A bound from hypervirial identities for a linear-plus-quadratic potential in three dimensions

(a) A particle in three dimensions has H = −∇² + V with V = r² + r/4 (ħ²/2m = 1). E₀ is its lowest energy. Bound E₀ from below using only the relations between the moments of an eigenstate.
(b) As in (a), with V = r² + 2r.
(c) As in (a), with V = r² + 9r.

Bounds are rounded outwards (lower ones down, upper ones up). Gaps and percentages come from the rounded numbers as printed.

(a) The ground state has no node, so work among radial states. Here ∇²ψ = ψ″ + 2ψ′/r, with weight r².

In an eigenstate the commutator of H with rⁿ⁺¹ d/dr averages to zero. Eliminating ψ′² by the equation of motion leaves E⟨rⁿ⟩ = ⟨rⁿV + rⁿ⁺¹V′/(2n + 2)⟩ − (n(n − 1)/4)⟨rⁿ⁻²⟩. A combination of these reads E⟨w⟩ = ⟨wU⟩, and if its weight w(r) is positive then E ≥ inf U.

Here
  n = 1: E⟨r⟩ = ⟨3r³/2 + 5r²/16⟩
  n = 2: E⟨r²⟩ = ⟨4r⁴/3 + 7r³/24 − 1/2⟩
  n = 3: E⟨r³⟩ = ⟨5r⁵/4 + 9r⁴/32 − 3r/2⟩
The weight w = r³ − 3r² + 7r/3 = r(r − 3/2)² + r/12 gives wU = 5r⁵/4 − 119r⁴/32 + 21r³/8 + 35r²/48 − 3r/2 + 3/2, and
  r(3r² − 9r + 7)(U − 15/8) = 15r⁵/4 − 357r⁴/32 + 9r³/4 + 305r²/16 − 141r/8 + 9/2 = (r − 8/5)²[(15/4)r(r − 1/2)² + (9/2)(r − 5/8)² + 3r²/32] + 3r³/80 + 463r²/3200 ≥ 0
so E₀ ≥ 15/8 = 1.875.

Upper bound. The mean energy of any trial state is at least E₀. The state ψ = e^(−a²r²/2) has ⟨rⁿ⁺²⟩/⟨rⁿ⟩ = (n + 3)/(2a²) and ⟨r⟩ = 2/(√π·a), and kinetic energy 3a²/2. So ⟨H⟩ = 3a²/2 + 3/(2a²) + 1/(2√π·a), which has a minimum near a = 1.02, and a = 1 gives E₀ ≤ 3/2 + 3/2 + 1/(2√π) = 3 + 1/(2√π) < 3.2821.

So 1.8750 ≤ E₀ ≤ 3.2821, a gap of 43% of the zero-point energy. Numerically (uncertified) E₀ ≈ 3.27876. On the same scale the lower bound misses it by 43%, and the upper by 0.10%.

(b) Here
  n = 1: E⟨r⟩ = ⟨3r³/2 + 5r²/2⟩
  n = 2: E⟨r²⟩ = ⟨4r⁴/3 + 7r³/3 − 1/2⟩
  n = 3: E⟨r³⟩ = ⟨5r⁵/4 + 9r⁴/4 − 3r/2⟩
The weight w = r³ − 14r²/5 + 2r = r(r − 7/5)² + r/25 gives wU = 5r⁵/4 − 89r⁴/60 − 53r³/15 + 5r² − 3r/2 + 7/5, and
  r(5r² − 14r + 10)(U − 3) = 25r⁵/4 − 89r⁴/12 − 98r³/3 + 67r² − 75r/2 + 7 = (r − 3/2)²[(25/4)r(r − 1/2)² + (2401/144)(r − 3/7)² + 131r²/144] + r²/4 + 21r/64 + 7/64 ≥ 0
so E₀ ≥ 3.

Upper bound. The state ψ = e^(−a²r²/2) has ⟨rⁿ⁺²⟩/⟨rⁿ⟩ = (n + 3)/(2a²) and ⟨r⟩ = 2/(√π·a), and kinetic energy 3a²/2. So ⟨H⟩ = 3a²/2 + 3/(2a²) + 4/(√π·a), which has a minimum near a = 1.17, and a = 6/5 gives E₀ ≤ 54/25 + 25/24 + 10/(3√π) < 5.083.

So 3.000 ≤ E₀ ≤ 5.083, a gap of 41% of the zero-point energy. Numerically (uncertified) E₀ ≈ 5.0744. On the same scale the lower bound misses it by 41%, and the upper by 0.17%.

(c) Here
  n = 1: E⟨r⟩ = ⟨3r³/2 + 45r²/4⟩
  n = 2: E⟨r²⟩ = ⟨4r⁴/3 + 21r³/2 − 1/2⟩
  n = 3: E⟨r³⟩ = ⟨5r⁵/4 + 81r⁴/8 − 3r/2⟩
The weight w = r³ − 7r²/4 + 7r/8 = r(r − 7/8)² + 7r/64 gives wU = 5r⁵/4 + 187r⁴/24 − 273r³/16 + 315r²/32 − 3r/2 + 7/8, and
  r(8r² − 14r + 7)(U − 55/8) = 10r⁵ + 187r⁴/3 − 383r³/2 + 175r² − 481r/8 + 7 = (r − 3/10)²[(r − 1)²(10r + 217/3) + 16(r − 7/12)² + 29r/15] + 209r²/900 + 503r/3000 ≥ 0
so E₀ ≥ 55/8 > 6.8.

Upper bound. The state ψ = e^(−a²r²/2) has ⟨rⁿ⁺²⟩/⟨rⁿ⟩ = (n + 3)/(2a²) and ⟨r⟩ = 2/(√π·a), and kinetic energy 3a²/2. So ⟨H⟩ = 3a²/2 + 3/(2a²) + 18/(√π·a), which has a minimum near a = 1.59, and a = 5/3 gives E₀ ≤ 25/6 + 27/50 + 54/(5√π) < 10.8.

So 6.8 ≤ E₀ ≤ 10.8, a gap of 37% of the zero-point energy. Numerically (uncertified) E₀ ≈ 10.75. On the same scale the lower bound misses it by 37%, and the upper by 0.47%.